Three lower bounds compared for a three-term power-law potential in four dimensions

A particle in four dimensions has H = −∇² + V with V = 4r³ + r/4 − 16/r (ħ²/2m = 1). E₀ is its lowest energy with angular momentum ℓ = 1. Bound E₀ by a solvable potential, by a factorization and by Temple's inequality.

Bounds are rounded outwards (lower ones down, upper ones up), and energy variances are rounded up. Gaps, percentages and ratios of misses come from the rounded numbers as printed.

Writing ψ = rYf(r), with Y a spherical harmonic, makes f a radial function in 6 dimensions, with ∇²f = f″ + 5f′/r and weight r⁵.

The Coulomb potential V₀ = −20/r has levels eₙ = −400/(2n + 5)². Since
  r(V − V₀ − 57/8) = 4r⁴ + r²/4 − 57r/8 + 4 = (r − 3/4)²(4r² + 6r + 7) + 1/16 ≥ 0
min–max gives E₀ ≥ −16 + 57/8 = −71/8.

For real W(r), integrating ‖f′ + Wf‖² by parts gives H = A†A + U, with A = d/dr + W and U = V + div W − W², where div W = W′ + 5W/r (it is enough to treat f that vanish near r = 0). As A†A ≥ 0, E₀ ≥ inf U, and a number lies under U if the difference can be written with no negative term. With W = kr + b + a/r, U = 4r³ − k²r² + (1/4 − 2bk)r − 2ak − b² + 6k + (−2ab + 5b − 16)/r + (4a − a²)/r², and inf U is largest near a = 0.192, b = 2.34 and k = 1.80. For W = 7r/4 + 19/8 + 3/(16r),
  div W = 21/2 + 95/(8r) + 3/(4r²) and W² = 49r²/16 + 133r/16 + 403/64 + 57/(64r) + 9/(256r²)
  U = 4r³ − 49r²/16 − 129r/16 + 269/64 − 321/(64r) + 183/(256r²)
  r²(U + 3765/512) = 4r⁵ − 49r⁴/16 − 129r³/16 + 5917r²/512 − 321r/64 + 183/256 = (r − 3/8)²[(r − 3/4)²(4r + 11/10) + (387/80)(r − 23/24)²] + 201/65536 ≥ 0
so E₀ ≥ −3765/512 > −7.36.

Let E₁ be the next level in this sector. The isotonic potential V₀ = 169r²/16 − 55/(16r²) has levels eₙ = (13/4)(4n + 7/2). Since
  r²(V − V₀ + 41/2) = 4r⁵ − 169r⁴/16 + r³/4 + 41r²/2 − 16r + 55/16 = (r − 1/2)²[(r − 3/2)²(4r + 87/16) + 121/160] + (147/80)(r − 9/28)² ≥ 0
min–max gives E₁ ≥ 195/8 − 41/2 = 31/8. If E₁ ≥ ρ, then (H − E₀)(H − ρ) ≥ 0, so a state of mean energy η < ρ and variance σ² gives Temple's bounds η − σ²/(ρ − η) ≤ E₀ ≤ η.

For f = φ = e^(−4r), (H + 16)f = (4r³ + r/4 + 4/r)φ. Averaging over the normalized φ², ⟨rⁿ⁺¹⟩/⟨rⁿ⟩ = (n + 6)/8, so ⟨1/r²⟩ = 16/5, ⟨1/r⟩ = 8/5, ⟨r⟩ = 3/4, ⟨r²⟩ = 21/32, ⟨r³⟩ = 21/32, ⟨r⁴⟩ = 189/256 and ⟨r⁶⟩ = 10395/8192. Then
  (f, (H + 16)f) = ⟨4r³ + r/4 + 4/r⟩ = 21/8 + 3/16 + 32/5 = 737/80
  ‖(H + 16)f‖² = ⟨16r⁶ + 2r⁴ + 513r²/16 + 2 + 16/r²⟩ = 10395/512 + 189/128 + 10773/512 + 2 + 256/5 = 61453/640
so η = −16 + 737/80 = −543/80 and σ² = 61453/640 − (737/80)² < 11.2. Thus E₀ ≥ −543/80 − 11.2/(31/8 + 543/80) > −7.84.

So −7.36 ≤ E₀ ≤ −6.78, a gap of 3.6% of the kinetic energy (16.0). Numerically (uncertified) E₀ ≈ −7.122. On the same scale the lower bounds −8.88, −7.36 and −7.84 miss it by 11%, 1.5% and 4.5%, and the upper by 2.1%. Here the factorization comes 0.718/0.238 ≈ 3.0 times closer than Temple's inequality.